Ground-state bootstrap of three capacitively coupled Josephson junctions

Superconducting islands 1, 2 and 3 and the ground, 0, are joined by the junctions 1–0, 2–3 and 3–0 (area 2). A junction of the default area, 1, has capacitance C and Josephson energy 6, in units of e²/2C. A further capacitance 0.5C joins each of 1–2 and 2–3. H = 4nᵀc⁻¹n + V, where c is the capacitance matrix in units of C, nⱼ = −i ∂/∂φⱼ counts Cooper pairs, with no cut-off, and
  V = −6 cos φ₁ − 12 cos φ₃ − 6 cos(φ₂ − φ₃).
Bound the ground energy E₀ on both sides.

Bounds, including derived ones, are rounded outwards (lower ones down, upper ones up). Gaps and growth factors come from the printed numbers.

Here c = [1.5, −0.5, 0; −0.5, 2, −1.5; 0, −1.5, 3.5], so the charging energy is 3.04n₁² + 2.24n₁n₂ + 0.96n₁n₃ + 3.36n₂² + 2.88n₂n₃ + 1.76n₃². The ground state is invariant under (φ₁, φ₂, φ₃) → (−φ₁, −φ₂, −φ₃). For an angle θ, write i[H, θ] = 2κm with [θ, m] = i, and V′ = i[m, V]. The stationarity of m sin tθ is the recursion 2κt⟨m cos tθ m⟩ = ⟨V′ sin tθ⟩ − ½κt³⟨cos tθ⟩. For instance, at t = 1:
  θ = φ₁: κ = 3.04, m = (19n₁ + 7n₂ + 3n₃)/19, V′ = (114 sin φ₁ + 36 sin φ₃ + 24 sin(φ₂ − φ₃))/19
    ⟨m cos θ m⟩ = (1425 − 722⟨cos φ₁⟩ − 1425⟨cos 2φ₁⟩ − 450⟨cos(φ₁ + φ₃)⟩ + 450⟨cos(φ₁ − φ₃)⟩ − 300⟨cos(φ₁ + φ₂ − φ₃)⟩ + 300⟨cos(φ₁ − φ₂ + φ₃)⟩)/2888
  θ = φ₂ − φ₃: κ = 2.24, m = (2n₁ + 6n₂ − n₃)/7, V′ = (12 sin φ₁ − 12 sin φ₃ + 42 sin(φ₂ − φ₃))/7
    ⟨m cos θ m⟩ = (525 + 150⟨cos φ₂⟩ − 196⟨cos(φ₂ − φ₃)⟩ − 150⟨cos(φ₁ + φ₂ − φ₃)⟩ + 150⟨cos(φ₁ − φ₂ + φ₃)⟩ − 150⟨cos(φ₂ − 2φ₃)⟩ − 525⟨cos(2φ₂ − 2φ₃)⟩)/784
  θ = φ₃: κ = 1.76, m = (3n₁ + 9n₂ + 11n₃)/11, V′ = (18 sin φ₁ + 132 sin φ₃ − 12 sin(φ₂ − φ₃))/11
    ⟨m cos θ m⟩ = (1650 + 150⟨cos φ₂⟩ − 242⟨cos φ₃⟩ − 225⟨cos(φ₁ + φ₃)⟩ + 225⟨cos(φ₁ − φ₃)⟩ − 1650⟨cos 2φ₃⟩ − 150⟨cos(φ₂ − 2φ₃)⟩)/968

For a real periodic F, H is the local energy ε = (H exp F)/exp F plus a positive form in the operators ∂ⱼ − ∂ⱼF. Take
  F = 0.8 cos φ₁ + 1.7 cos φ₃ + cos(φ₂ − φ₃)
  ∂₁F = −0.8 sin φ₁
  ∂₂F = −sin(φ₂ − φ₃)
  ∂₃F = −1.7 sin φ₃ + sin(φ₂ − φ₃)
  ε = −4.636 − 3.568 cos φ₁ − 0.544 cos φ₂ − 9.008 cos φ₃ + 0.9728 cos 2φ₁ + 0.6528 cos(φ₁ + φ₃) − 0.6528 cos(φ₁ − φ₃) − 3.76 cos(φ₂ − φ₃) + 2.5432 cos 2φ₃ + 0.512 cos(φ₁ + φ₂ − φ₃) − 0.512 cos(φ₁ − φ₂ + φ₃) + 0.544 cos(φ₂ − 2φ₃) + 1.12 cos(2φ₂ − 2φ₃)
A sum of squares proves ε ≥ −17, so E₀ ≥ −17. With more harmonics,
  F = cos φ₁ + 2.1 cos φ₃ − 0.05 cos 2φ₁ + 1.24 cos(φ₂ − φ₃) − 0.11 cos 2φ₃ − 0.06 cos(2φ₂ − 2φ₃)
  ε = −7.196832 − 2.656 cos φ₁ − 0.83328 cos φ₂ − 7.49088 cos φ₃ + 0.912 cos 2φ₁ + 1.008 cos(φ₁ + φ₃) − 1.008 cos(φ₁ − φ₃) − 0.008448 cos 2φ₂ + 0.087296 cos(φ₂ + φ₃) − 2.889088 cos(φ₂ − φ₃) + 3.1064 cos 2φ₃ − 0.304 cos 3φ₁ − 0.1008 cos(2φ₁ + φ₃) + 0.1008 cos(2φ₁ − φ₃) + 0.7936 cos(φ₁ + φ₂ − φ₃) − 0.1056 cos(φ₁ + 2φ₃) + 0.1056 cos(φ₁ − 2φ₃) − 0.7936 cos(φ₁ − φ₂ + φ₃) + 0.08064 cos(2φ₂ − φ₃) + 0.83328 cos(φ₂ − 2φ₃) − 0.81312 cos 3φ₃ + 0.0152 cos 4φ₁ − 0.07936 cos(2φ₁ + φ₂ − φ₃) + 0.01056 cos(2φ₁ + 2φ₃) − 0.01056 cos(2φ₁ − 2φ₃) + 0.07936 cos(2φ₁ − φ₂ + φ₃) + 1.184512 cos(2φ₂ − 2φ₃) − 0.087296 cos(φ₂ − 3φ₃) + 0.042592 cos 4φ₃ − 0.0768 cos(φ₁ + 2φ₂ − 2φ₃) + 0.0768 cos(φ₁ − 2φ₂ + 2φ₃) − 0.08064 cos(2φ₂ − 3φ₃) + 0.00768 cos(2φ₁ + 2φ₂ − 2φ₃) − 0.00768 cos(2φ₁ − 2φ₂ + 2φ₃) − 0.333312 cos(3φ₂ − 3φ₃) + 0.008448 cos(2φ₂ − 4φ₃) + 0.016128 cos(4φ₂ − 4φ₃)
Now ε ≥ −16.55, so E₀ ≥ −16.55.

At level L, an operator O combines products of up to L of V's exponentials, and of up to L − 1 with one nⱼ. Every state has ⟨O†O⟩ ≥ 0, and the ground state is stationary and has ⟨O†[H, O]⟩ ≥ 0 too. The least and greatest ⟨H⟩ that they allow bound E₀, by exactly checked semidefinite duals. The gap is from the lower bound to the best trial energy, relative to the zero-point energy, E₀ − min V ≈ 8.29.

L | operators | lower, from ⟨O†O⟩ alone | lower | upper | gap | seconds
1 | 10 | −16.49 | −16.35 | none | 0.077 | 0.09
2 | 46 | −15.767 | −15.723 | −14.00 | 0.0017 | 2

Trial states give E₀ ≤ −14.58 (a product state) and E₀ ≤ −15.709 (all |nⱼ| ≤ 9). With constraints left out at level 2:

restriction | lower | distance from the best trial energy grows by
no exponential multiplies an nⱼ | −15.86 | ×11
only multiples of one term's angle | −15.725 | ×1.1
⟨O†[H, O]⟩ ≥ 0 only at level 1, stationarity kept | −15.766 | ×4.1
no product of two exponentials | −15.795 | ×6.1
no new operator uses φ₁ | −15.96 | ×18

The constraints bound other means too. The last two columns are uncertified.

mean of | certified at level 2, with ⟨H⟩ ≤ the trial energy | an optimum of ⟨O†O⟩ ≥ 0 at level 1 | product state
cos φ₁ | [0.739, 0.756] | 0.75 | 0.74
cos(φ₂ − φ₃) | [0.7793, 0.7891] | 0.79 | 0.62
cos φ₃ | [0.8636, 0.8659] | 0.87 | 0.88
n₁² | [0.424, 0.459] | 0.34 | 0.41
n₁n₂ | [−0.077, −0.062] | −0.055 | 0 within 10⁻⁴
n₃² | [1.262, 1.284] | 1.07 | 1.01

O = 0.6 sin φ₁ − 0.6 sin φ₃ − sin(φ₂ − φ₃) has zero mean, ⟨O[H, O]⟩ ≤ 1.844 and ⟨O²⟩ ≥ 0.407, so E₁ − E₀ ≤ 4.531 (diagonalization gives 3.907). The harmonic approximation min V + ½Σω, with min V ≈ −24 and ω ≈ 4.38, 6.20, 6.93, gives −15.245, which is provably too high.